Second-order bounds on the valence population of Cl in SCl₂

SCl₂ lies in the yz plane, with z pointing from S along the bisector of its two equal bonds. It has S–Cl = 2.07 Å and ∠ClSCl = 104°. Ĥ is the Coulomb Hamiltonian of 20 electrons (30 more are frozen) in 12 orbitals: 8a₁² 6b₂² 9a₁² 7b₂² 10a₁² 3b₁² 2a₂² 8b₂² 11a₁² 4b₁² of Hartree–Fock (RHF) in cc-pVDZ, and the 2 virtual combinations closest to the STO-3G space. Its rounded integrals define a finite-basis problem, not the continuum one. Energies are in Eh, with totals counted from E(RHF) = −1316.505 Eh. The Fock levels are 8a₁ −1.188 (69% on Cl), 6b₂ −1.117 (94% on Cl), 9a₁ −0.906 (58% on S), 7b₂ −0.601 (69% on Cl), 10a₁ −0.568 (65% on Cl), 3b₁ −0.559 (64% on Cl), 2a₂ −0.497 (100% on Cl), 8b₂ −0.477 (100% on Cl), 11a₁ −0.476 (78% on Cl), 4b₁ −0.386 (63% on S), 12a₁ 0.112 (55% on S) and 9b₂ 0.144 (63% on S). Percentages are uncertified weights of orbitals on sets of like atoms and, below, of vectors in excitations i → a of the RHF determinant (only the largest are listed).

ψ is the lowest of 480 ¹A₁ states (in C₂v), and A is the valence population of Cl, the number of electrons in its atomic orbitals, averaged over the 2 such atoms. Operators are projected on these states. Atomic orbitals are the valence STO-3G functions, projected on the active orbitals and Löwdin-orthogonalized. Enclose ⟨A⟩ in ψ with a width quadratic in the error of the trial states φ: the normalized Møller–Plesset wavefunctions through a given order. A sharp floor under the second level may be used. Bounds are rounded outwards. Widths are taken from the printed bounds; other table entries, intermediate steps and diagnostics use unrounded values.

As exceptions, shares of the width and ratios quoted in the text come from the printed numbers. The bound s on the sine of φ's angle to ψ is rounded up.

The one-electron matrix of A has the rounded eigenvalues 0 (×4), 0.5 (×8). Filling the unrounded ones from either end with 10 pairs gives A₋ = 6 ≤ A ≤ A₊ = 8. The second ¹A₁ level (47% 11a₁ → 12a₁), rounded down, is β = 0.226. A verified Cholesky factorization of Ĥ − β plus a rank-one term proves that only ψ lies below it (this step needs the whole matrix, and is not timed below). Let E and a be the means in φ, r = (Ĥ − E)φ, σ = ‖r‖ and f = (A − a)φ. By Temple and Eckart, the sine of φ's angle to ψ is at most s = σ/√(σ² + (β − E)²).

For x ⊥ φ, subtracting [Ĥ, |x⟩⟨φ| − |φ⟩⟨x|] from A leaves ⟨A⟩ unchanged since ψ is an eigenstate (the hypervirial theorem). In φ, the mean becomes a′ = a − 2⟨r, x⟩ and the spread ρ = ‖f − Kx‖, where K is Ĥ − E projected off φ. Splitting ψ along and across φ then puts ⟨A⟩ between a′ ∓ 2sρ + s²(A∓ − a′ ∓ 2σ‖x‖), and solving Kx ≈ f removes the term linear in s.

Order 3 has E = −0.0463 and σ = 0.01400, so s = 0.01400/√(0.01400² + 0.2723²) ≈ 0.0514. It has a = 7.15611, ‖f‖ = 0.4153 and ⟨r, f⟩ = 0.000445. On f, K has mean 0.67938 and root mean square 0.71035, so the best multiple is x = (0.67938/0.71035²) f = 1.35 f, with ρ = 0.4153×√(1 − (0.67938/0.71035)²) ≈ 0.121. With x minimizing ρ among m vectors f, Kf, …:
m | ms | ρ | ‖x‖ | a′ | 2sρ | lower | upper
0 | – | 0.415 | 0 | 7.15611 | 0.0426 | 7.110 | 7.201
1 | 2 | 0.121 | 0.559 | 7.15491 | 0.0125 | 7.139 | 7.170
2 | 11 | 0.0456 | 0.653 | 7.15419 | 0.00468 | 7.146 | 7.162
4 | 21 | 0.0161 | 0.677 | 7.15408 | 0.00166 | 7.1493 | 7.1581
8 | 33 | 0.00217 | 0.685 | 7.15427 | 0.000222 | 7.1509 | 7.1568
16 | 47 | 3.86×10⁻⁵ | 0.685 | 7.15427 | 3.96×10⁻⁶ | 7.1511 | 7.1566

At m = 8 the bounds are 7.15427 − 0.000222 − 0.00264×(1.154 + 0.019) and 7.15427 + 0.000222 + 0.00264×(0.846 + 0.019). The two terms in ρ are then 7.5% of the width, against 94% at m = 0. The last x is 37% 7b₂ → 9b₂, 26% 10a₁ → 12a₁ and 21% 11a₁ → 12a₁, and its largest contributions to a′ − a are −0.00092 (7b₂ → 9b₂), 0.00051 (11a₁ → 12a₁) and −0.00035 (7b₂ 11a₁ → 12a₁ 9b₂).

Diagonalization gives 7.154242, from which these errors are counted. Each row uses the first m within 15% of its best width, and the last column divides its width by 0.0185, the distance from RHF's 7.1727 to the uncertified true 7.1542 (A₋ or A₊ marks a bound no better than that):
φ | dimension | σ | s | error of a | of the last a′ | width at m = 0 | m used | lower | upper | relative width
RHF | 1 | 0.229 | 0.712 | 0.018 | 0.00037 | 2.0 | 4 | 6.3 | 7.9 | 86
order 1 | 76 | 0.0740 | 0.268 | 0.015 | −0.00014 | 0.62 | 8 | 7.06 | 7.23 | 9.2
order 2 | 480 | 0.0307 | 0.113 | 0.0046 | 9.6×10⁻⁵ | 0.23 | 8 | 7.138 | 7.167 | 1.6
order 3 | 480 | 0.0140 | 0.0514 | 0.0019 | 2.9×10⁻⁵ | 0.091 | 8 | 7.1509 | 7.1568 | 0.32
order 4 | 480 | 0.00649 | 0.0239 | 0.00074 | 7.2×10⁻⁶ | 0.042 | 16 | 7.1535 | 7.1548 | 0.070
order 6 | 480 | 0.00149 | 0.00548 | 0.00015 | 4.2×10⁻⁷ | 0.0092 | 16 | 7.154207 | 7.154269 | 0.0034

From order 1 to order 6, s falls 49-fold, the plain width 67-fold and the corrected one 2700-fold. The RHF value, 7.1726862, is first excluded by order 2, and order 6 proves that correlation in this space lowers ⟨A⟩ by 0.018417 to 0.018480. The net charge on Cl, 7 − ⟨A⟩, lies in [−0.154269, −0.154207]. Of the uncertified shift, −0.0185, changes of occupation (chiefly 7b₂ −0.031, 10a₁ −0.020, 11a₁ −0.022, 12a₁ +0.049 and 9b₂ +0.044) supply −0.0133. The other −0.0052 is off-diagonal, A_pq times the density matrix, with its largest terms from 7b₂–9b₂ (2×0.221×(−0.0231) ≈ −0.010), 10a₁–11a₁ (2×0.137×0.0181 ≈ 0.0050) and 10a₁–12a₁ (2×0.172×(−0.00979) ≈ −0.0034).

Changing S–Cl from 2.07 Å, with new orbitals, order 6 gives:
S–Cl | RHF | range | s | m | ρ | a′ | lower | upper
1.80 Å | 7.153 | [6, 8] | 0.0013 | 16 | 6.6×10⁻⁶ | 7.1452954 | 7.1452935 | 7.1452969
2.40 Å | 7.183 | [6, 8] | 0.040 | 16 | 0.00017 | 7.1427 | 7.1409 | 7.1441
2.80 Å | 7.183 | [6, 8] | 0.26 | 8 | 0.0055 | 7.11 | 7.02 | 7.17
3.30 Å | 7.174 | [6, 8] | 0.66 | 4 | 0.021 | 7.05 | 6.55 | 7.51